Pairing of 27 active spin-½ atoms in shells of a 2:1 prolate trap: quasi-spin bounds

Above five frozen levels, the model keeps four levels at ε = 0, 1, 2, 3 (in model units), with room for 6, 10, 10, 15 time-reversed pairs. Of the 27 spin-½ atoms, one in level 1 stays unpaired (seniority 1), and its fixed energy 0 is left out. With p_j pairs in level j, and S₊ = Σ S_j₊ creating a pair in any state,
H = 2 p₂ + 4 p₃ + 6 p₄ − G S₊S₋, G = 0.04.
Bound the lowest energy E in this sector.

Bounds are rounded outwards (lower ones down, upper ones up), and the terms that go into them to the safe side. Gaps come from the printed numbers, unless stated otherwise.

Blocking leaves Ω = 5, 10, 10, 15 places for 13 pairs. The levels are quasi-spins 5/2, 5, 5, 15/2, with S_j₊S_j₋ = p_j(Ω_j − p_j + 1). The Fermi sea p = (5, 8, 0, 0) gives E ≤ 16 − 0.04·(5·1 + 8·3) = 14.84. The total quasi-spin is ≤ 20, so its Casimir gives S₊S₋ ≤ 13·28 = 364 and E ≥ 16 − 0.04·364 = 1.44. The state φ that attains 364 fills each level to 13/40, and has energy (13/40)·150 − 14.56 ≤ 34.190.

Schur complement. The state φ draws 13 of 40 places without replacement, so its energy variance is (13·27/39)·[740/40 − (150/40)²] ≤ 39.9375. Orthogonal to φ the quasi-spin is ≤ 19, so S₊S₋ ≤ 12·27 and H ≥ 16 − 0.04·324 = 3.04. The lower root of (34.19 − E)(3.04 − E) = 39.9375 gives E ≥ 1.806.

Pair vibrations (RPA). Close the lowest two levels, with 15 pairs and energy 20. Let b = S_j₋/√Ω_j above and S_j₊/√Ω_j below. Then b†b is at most the number of excitations and [b, b†] ≤ 1, so Bogoliubov's sum of squares for true bosons, if stable, still bounds H from below. Give the bosons the coupling 0.037, and bound the other 0.003 of G by the Casimir. The modes solve
5/z + 10/(z − 2) + 10/(4 − z) + 15/(6 − z) = 1/0.037.
At z = 2.841 the left side is at most 1.759944 + 11.890607 + 8.628128 + 4.748339 < 1/0.037, so this chemical potential is stable, and the roots below that are ≤ 0.183 and 2.841. Their shifts from the closed levels give the zero-point energy, and the two missing pairs count at the chemical potential, so E ≥ 20 − 2·2.841 − (0.183 − 0) − (2.841 − 2) − 0.003·364 ≥ 12.202.

Barta. No off-diagonal element of H is positive, so E is at least the least local energy Hψ/ψ of any ψ > 0. With the amplitude Π x_j^p_j on each placement of the 13 pairs, Hψ/ψ = Σ 2ε_j p_j − G[13 + (Σ p_j/x_j)(Σ (Ω_j − p_j) x_j)]. For x = 1, 0.68, 0.17, 0.11, the five lowest of the 420 fillings p and the highest are
(0, 0, 10, 3): 58 − 0.04·(13 + 86.0963·13.12) ≥ 12.296
(5, 8, 0, 0): 16 − 0.04·(13 + 16.7648·4.71) ≥ 12.321
(0, 0, 9, 4): 60 − 0.04·(13 + 89.3049·13.18) ≥ 12.398
(0, 0, 8, 5): 62 − 0.04·(13 + 92.5134·13.24) ≥ 12.484
(0, 0, 7, 6): 64 − 0.04·(13 + 95.722·13.3) ≥ 12.555
(0, 8, 0, 5): 46 − 0.04·(13 + 57.2193·9.16) ≥ 24.514
So E ≥ 12.296.

Cauchy–Schwarz. With weights w = 0.18, 0.44, 0.22, 0.16 of sum 1, S₊S₋ ≤ Σ S_j₊S_j₋/w_j, so H ≥ Σ f_j(p_j) with convex f_j:
f₁ = −(0.04/0.18) p(6 − p), increments −1.111, −0.667, −0.222, 0.222, 0.667
f₂ = 2 p − (0.04/0.44) p(11 − p), increments 1.091, 1.273, 1.455, 1.636, …, 2.727
f₃ = 4 p − (0.04/0.22) p(11 − p), increments 2.182, 2.545, 2.909, 3.273, …, 5.455
f₄ = 6 p − (0.04/0.16) p(16 − p), increments 2.250, 2.750, 3.250, 3.750, …, 9.250
The 13 smallest increments end at 2.182 (next: 2.250) and give p = (5, 7, 1, 0), so E ≥ −1.1112 + 11.4545 + 2.1818 + 0 ≥ 12.525.

The projected BCS state (S₁₊ + 0.27 S₂₊ + 0.034 S₃₊ + 0.017 S₄₊)¹³|blocked⟩/13! has a squared norm of about 6.76×10⁻⁸, the t¹³ coefficient of (1 + t)⁵ (1 + 0.0729 t)¹⁰ (1 + 0.001156 t)¹⁰ (1 + 0.000289 t)¹⁵. It has ⟨p⟩ ≈ 4.90, 7.60, 0.366, 0.140 and, from unrounded values, Σ 2ε_j⟨p_j⟩ ≤ 17.49801 and ⟨S₊S₋⟩ ≥ 86.59679, so E ≤ 17.49801 − 0.04·86.59679 ≤ 14.0342. Barta's least and greatest local energies Hψ/ψ for a converged ψ > 0 (420 components, 20 ms) give 14.0054 ≤ E ≤ 14.0055, with ⟨p⟩ ≈ 4.90, 7.58, 0.384, 0.140. That upper bound is a gain of 0.8345 on the sea, of which this projected state misses 3.4%.

The column G = 0.04 gives the gap from each lower bound above to 14.0055, as a share of that gain. The other two use their own gains, and retuned, unrounded bounds.
method | G = 0.01 | G = 0.04 | G = 0.16 | time
Casimir | 10508% | 1506% | 97% | <1 ms
Schur | 13012% | 1462% | 79% | <1 ms
bosons | 214% | 216% | 57% | 70 ms
Barta | 515% | 205% | 8.7% | 50 ms
Cauchy–Schwarz | 753% | 177% | 24% | 50 ms